A four-state model of the C6–N1 π bond order in 1,3-azaborine, bounded by hand

1,3-Azaborine, C₄H₆BN, is the planar ring NH–CH–BH–CH–CH–CH, numbered 1 to 6 in that order. The ring atoms lie on a circle in the yz plane, with z pointing from its centre to N1 and numbers increasing from +z towards +y, and outside bonds are radial. It has N1–C2 = 1.35, C2–B3 = 1.51, B3–C4 = 1.52, C4–C5 = 1.40, C5–C6 = 1.40, C6–N1 = 1.35, N–H = 1.01, C–H = 1.09 and B–H = 1.19 Å. Take the Coulomb Hamiltonian Ĥ of 6 π electrons (36 more are frozen) in 6 orbitals: π₁² π₂² π₃² of Hartree–Fock (RHF) in cc-pVDZ, and the 3 virtual π combinations closest to the STO-3G space. A is the C6–N1 π bond order, ½(u†v + v†u) summed over spin, for their atomic p_x orbitals u and v. Atomic orbitals are the valence STO-3G functions, projected on the active orbitals and Löwdin-orthogonalized.

Keep only the RHF determinant Φ and the normalized parts π₃² → π₄² of ĤΦ, π₂ → π₄ of AΦ and π₂ π₃ → π₄ π₅ of ĤΦ. In that order, rounding defines a finite model. With rows separated by semicolons, the energy above Φ's, in 0.01 Eh, is
H = [0, 8, 0, 8; 8, 52, −2, 2; 0, −2, 38, 0; 8, 2, 0, 76],
and A = 0.5814 + 0.01B, with
B = [0, 0, 20, 0; 0, −49, 0, 0; 20, 0, −9, 0; 0, 0, 0, −18].
Enclose ⟨B⟩ in the lowest eigenvector ψ of H, whose eigenvalue is E₀. Bounds are rounded outwards.

The bounds on s² and 2sΔ, and the second proof's energy U, are rounded up before they are used. Widths and the percentage come from the printed numbers.

Without its first row and column, H has Gershgorin discs that start at 52 − 2 − 2 = 48, 38 − 2 = 36 and 76 − 2 = 74. By interlacing, its second eigenvalue is at least β = 36. The discs of B give −49 ≤ B ≤ 20. A trial vector with mean energy U and variance σ² is within an angle of ψ whose sine s obeys s² ≤ σ²/(σ² + (β − U)²). If B has mean b and variance Δ² in it, splitting ψ along and across it gives b − 2sΔ − s²(b + 49) ≤ ⟨B⟩ ≤ b + 2sΔ + s²(20 − b).

Φ itself has U = b = 0, σ² = 8² + 8² = 128 and Δ² = 20² = 400. So s² ≤ 128/(128 + 36²) ≈ 0.0899, 2sΔ ≤ 12.0, and ⟨B⟩ lies in [−17, 14].

First-order perturbation theory gives (1, −8/52, 0/38, −8/76), and 20 times that rounds to v = (20, −3, 0, −2). Then v·v = 413, Hv = (−40, 0, 6, 2) and Bv = (0, 147, 400, 36), so U = −804/413 ≈ −1.946731, σ² = 1640/413 − U² ≈ 0.18118, b = −513/413 ≈ −1.242 and Δ² = 182905/413 − b² ≈ 441.3. So s² ≤ 0.18118/(0.18118 + 37.947²) ≈ 0.000126, 2sΔ ≤ 0.472, and ⟨B⟩ lies in [−1.73, −0.76].

Correcting each entry but the first by its residual over H_ii − U gives (20, −3 + 5.8/53.9, −6/39.9, −2 + 1.9/77.9), and 5 times that rounds to v = (100, −14, −1, −10). Then v·v = 10297, Hv = (−192, 54, −10, 12) and Bv = (−20, 686, 2009, 180), so U = −20066/10297 ≈ −1.9487229, σ² = 40024/10297 − U² ≈ 0.089436, b = −15413/10297 ≈ −1.497 and Δ² = 4539477/10297 − b² ≈ 438.6. So s² ≤ 0.089436/(0.089436 + 37.949²) < 6.22×10⁻⁵, 2sΔ ≤ 0.331, and ⟨B⟩ lies in [−1.84, −1.16].

A second proof needs no gap. If H + λB − L is positive, its mean in ψ gives λ⟨B⟩ ≥ L − E₀ ≥ L − U, with U = −1.9487 from the last v. Each L is just under the lowest eigenvalue of H + λB, found numerically, at the best of 12 round λ of each sign. For λ = 0.01 and L = −1.9661 that matrix is [1.9661, 8, 0.2, 8; 8, 53.4761, −2, 2; 0.2, −2, 39.8761, 0; 8, 2, 0, 77.7861]. Eliminating from the last row up, exactly but shown rounded, leaves [1.14333, 7.79431, 0.2; 7.79431, 53.42468, −2; 0.2, −2, 39.8761], then [1.14233, 7.80434; 7.80434, 53.32437], and finally 1.14233 − 7.80434²/53.32437 ≈ 0.0001. All pivots are positive, so ⟨B⟩ ≥ (−1.9661 + 1.9487)/0.01 = −1.74.

For λ = −0.01 and L = −1.9371 that matrix is [1.9371, 8, −0.2, 8; 8, 54.4271, −2, 2; −0.2, −2, 40.0271, 0; 8, 2, 0, 78.1171]. Eliminating from the last row up, exactly but shown rounded, leaves [1.11782, 7.79518, −0.2; 7.79518, 54.37589, −2; −0.2, −2, 40.0271], then [1.11682, 7.78519; 7.78519, 54.27596], and finally 1.11682 − 7.78519²/54.27596 ≈ 0.0001. All pivots are positive, so ⟨B⟩ ≤ (−1.9371 + 1.9487)/(−0.01) = −1.16.

The second proof's interval is about as wide as the overlap of the first's intervals. Together they put ⟨B⟩ in [−1.73, −1.16], and this model's ⟨A⟩ in [0.5641, 0.5698]. Diagonalization (uncertified) gives E₀ = −1.9504, a second eigenvalue of 37.7 against β = 36, and ⟨B⟩ = −1.451, of whose size the width is 39%. With all ¹A′ states of these orbitals, ⟨A⟩ would be 0.557; the bounds cover neither the truncation nor the rounding.